Dicke model of 4 + 5 qubits

Qubits with Pauli matrices X, Y, Z form groups of N = 4 and 5, and Σₛ sums over group s. They couple to an untruncated mode through q = a + a† and yₛ = ΣₛXᵢ/√Nₛ. In units of a's quantum,
H = a†a + 0.125Σ₁Zᵢ + Σ₂Zᵢ + 0.3qy₁ + 0.2qy₂.
Enclose the ground energy E over all spin sectors, and ⟨q²⟩.

Bounds are rounded outwards (lower ones down, upper ones up), and product states' energies are rounded up. Gaps come from the printed numbers.

With |A|² = A†A, a†a = |a − a†|²/4 + q²/4 − 1/2, so the commuting coordinates x = (q, y₁, y₂) have the potential xᵀKx/4, with K = [1, 0.6, 0.4; 0.6, 0, 0; 0.4, 0, 0]. The qubits' splittings are Δ = 0.25, 2. If each group were an oscillator (Holstein–Primakoff), the squared frequencies would be the eigenvalues of diag(1, 0.25, 2)(K + diag(0, 0.25, 2)), so z³ − 5.0625z² + 3.9025z + 0.13 = 0 and z ≈ −0.0320, 0.991, 4.10. A negative root means that ⟨X⟩ = 0 is unstable at large N, so there is no estimate. A product state with ⟨X⟩ = 0.769, 0.089, and each mode in its best Gaussian state, gives E ≤ −5.5509. Ritz's method on 930 permutation-symmetric states about ⟨X⟩ = 0 gives E ≤ −5.6348, a gain of C ≈ 0.0839.

From below, subtract |A|²/4 for one operator A on each mode and each qubit, as if the ground state were a Gaussian in x.
For a: A = (a − a†) + 0.958q + 0.573y₁ + 0.136y₂. Its commutator leaves (0.958 − 1)/2 = −0.021.
For a qubit of group 1: A = −icY + 0.645(X − y₁/√4) + (0.209q + 0.288y₁ − 0.013y₂)/√4. Its own X has the weight 0.645 + (0.288 − 0.645)/4 = 0.55575, so c = 0.25/0.55575 ≈ 0.44984 makes the commutator supply 0.125Z. In the sum over the group, Σ(X − y/√N)² = N − y² and its cross terms cancel, so the group costs 4(c² + 0.645²)/4 ≤ 0.6184.
For a qubit of group 2: A = −icY + 1.42(X − y₂/√5) + (0.192q − 0.052y₁ + 1.412y₂)/√5. Its own X has the weight 1.42 + (1.412 − 1.42)/5 = 1.4184, so c = 2/1.4184 ≈ 1.41004, and the cost is 5(c² + 1.42²)/4 ≤ 5.0058.
Let W's rows be the linear forms in x that end each A. What is left of K is
K + diag(0, 0.645², 1.42²) − WᵀW = [0.001691, 0.000858, 0.001325; 0.000858, 0.002048, −0.00076; 0.001325, −0.00076, 0.003991].
That is positive semidefinite, with the nonzero pivots 0.0017, 0.0016, 0.0017, so E ≥ −0.021 − 0.6184 − 5.0058 = −5.6452.

With more digits, and with parts of W left out:
restriction | lower bound | gap/C | time
no x in the mode's A (adiabatic) | −6.051 | 5.0 | 10 ms
W diagonal | −6.255 | 7.4 | 10 ms
no q in the qubits' A | −5.684 | 0.59 | 10 ms
no y in the mode's A | −5.901 | 3.2 | 10 ms
no restriction | −5.6431 | 0.099 | 10 ms

Re-optimized squares give H + 0.05q² ≥ −5.5602 and H − 0.05q² ≥ −5.763. Subtracting E ≤ −5.6348 and dividing shows 1.492 ≤ ⟨q²⟩ ≤ 2.564 in the ground state, where a's vacuum has 1.

With one thing changed, and C taken afresh in each row:
change | product state's ⟨X⟩ | its energy | oscillator estimate | E | gap/C
mode–qubit couplings × 0.25 | 0, 0 | −5.5000000 | −5.5054789 | [−5.5054492, −5.5054466] | 4.8e-4
× 0.5 | 0, 0 | −5.500000 | −5.524112 | [−5.523390, −5.523325] | 0.0028
× 0.75 | 0, 0 | −5.50000 | −5.57165 | [−5.56088, −5.56000] | 0.015
× 1.5 | 0.967, 0.272 | −6.047 | unstable | [−6.121, −6.089] | 0.76
× 2 | 0.992, 0.507 | −7.075 | unstable | [−7.146, −7.116] | 0.73
each N × 4 | 0.769, 0.089 | −22.203 | unstable | [−22.294, −22.258] | 0.65
each N × 20 | 0.769, 0.089 | −111.019 | unstable | [−111.108, −111.066] | 0.89